A particle in a convex octagon

The vertices are A(3, 0), B(7, 0), C(9, 2), D(7, 8), E(3, 7), F(1, 5), G(0, 2) and H(1, 1). Bound the lowest eigenvalue λ of the continuum −∇² with hard walls.

Bounds are rounded outwards (lower ones down, upper ones up), and mean energies are rounded up. Gaps and errors come from the printed bounds.

Each side has a linear function d that vanishes on it, and a point's distance from it is d/|∇d|.

side | function | length | value at (5, 3) | length/distance
AB | d₁ = y | 4 | 3 | 4/3
BC | d₂ = y + 7 − x | 2√2 | 5 | 4/5
CD | d₃ = 29 − 3x − y | 2√10 | 11 | 20/11
DE | d₄ = x + 25 − 4y | √17 | 18 | 17/18
EF | d₅ = x + 4 − y | 2√2 | 6 | 2/3
FG | d₆ = 3x + 2 − y | √10 | 14 | 5/7
GH | d₇ = x + y − 2 | √2 | 6 | 1/3
HA | d₈ = x + 2y − 3 | √5 | 8 | 5/8

The area is S = 51, the perimeter P = 26.917, and the last column adds up to Q = 7.2352. As 4d₁ + d₃ + 3d₅ = 41, the inradius is R ≤ 41/(4 + √10 + 3√2) ≤ 3.595. With j = 2.4048255… the first zero of J₀, the classical inequalities for convex regions give:

name | inequality | bound
Hersch | λ ≥ (π/2R)² | 0.1909
Makai | λ ≥ (πP/4S)² | 0.1718
Faber–Krahn | λ ≥ πj²/S | 0.3562
Pólya–Szegő | λ ≤ j²Q/2S | 0.4103
Pólya | λ ≤ (πP/2S)² | 0.6874

Next, |∇ψ|² = (1/10)(∂xψ − 3∂yψ)² + (1/10)(3∂xψ + ∂yψ)². The longest chords in these directions are (32/13)×(1, −3) (between B and (59/13, 96/13)) and (27/10)×(3, 1) (between G and (81/10, 47/10)). On a chord t×v, the squared derivative along v costs at least π²/t², so λ ≥ π²(169/10240 + 10/729) ≥ 0.2982.

Barta's bound is the infimum of −∇²φ/φ for a positive φ. With φ = d₁^0.6 d₂^0.5 d₃^0.8 d₄^0.8 d₅^0.1 d₆^0.7 d₇^0.4 d₈^0.3 that ratio is

0.24/d₁² + 0.5/d₂² + 1.6/d₃² + 2.72/d₄² + 0.18/d₅² + 2.1/d₆² + 0.48/d₇² + 1.05/d₈² − 0.6/(d₁d₂) + 0.96/(d₁d₃) + 3.84/(d₁d₄) + 0.12/(d₁d₅) + 0.84/(d₁d₆) − 0.48/(d₁d₇) − 0.72/(d₁d₈) − 1.6/(d₂d₃) + 4/(d₂d₄) + 0.2/(d₂d₅) + 2.8/(d₂d₆) − 0.3/(d₂d₈) − 1.28/(d₃d₄) + 0.32/(d₃d₅) + 8.96/(d₃d₆) + 2.56/(d₃d₇) + 2.4/(d₃d₈) − 0.8/(d₄d₅) − 7.84/(d₄d₆) + 1.92/(d₄d₇) + 3.36/(d₄d₈) − 0.56/(d₅d₆) + 0.06/(d₅d₈) − 1.12/(d₆d₇) − 0.42/(d₆d₈) − 0.72/(d₇d₈).

Exact Bernstein coefficients on 12 triangles show it to be at least 0.279. At (4.2, 3), where d = (3, 5.8, 13.4, 17.2, 5.2, 11.6, 5.2, 7.2), it is 0.2802. This bound is below Faber–Krahn's.

Crouzeix–Raviart elements prove λ₂ ≥ 0.889, so Temple's bound is mean − variance/(0.889 − mean). The trial states are d₁d₂d₃d₄d₅d₆d₇d₈ times a polynomial. The mean energy and variance below belong to the polynomial that is best for Temple, and Rayleigh's upper bound has its own.

degree | terms | mean | variance | Temple | Rayleigh | gap/Rayleigh | time
0 | 1 | 0.5504 | 0.198 | no bound | 0.5504 | – | 6 ms
1 | 3 | 0.4619 | 0.09804 | 0.2323 | 0.4461 | 48% | 7 ms
2 | 6 | 0.4622 | 0.08944 | 0.2526 | 0.4102 | 38% | 8 ms
4 | 15 | 0.4756 | 0.07865 | 0.2853 | 0.3865 | 26% | 20 ms
6 | 28 | 0.4734 | 0.06876 | 0.3079 | 0.3790 | 19% | 20 ms
8 | 45 | 0.4714 | 0.0615 | 0.3241 | 0.3763 | 14% | 40 ms

Lehmann–Goerisch with 1176 quintic finite-element functions gives 0.3741999 ≤ λ ≤ 0.3742003. Measured from the latter, Temple's error at degree 8 is about 24 times Rayleigh's. At H, with 161.6°, ψ grows as r^1.11, but these polynomials as r².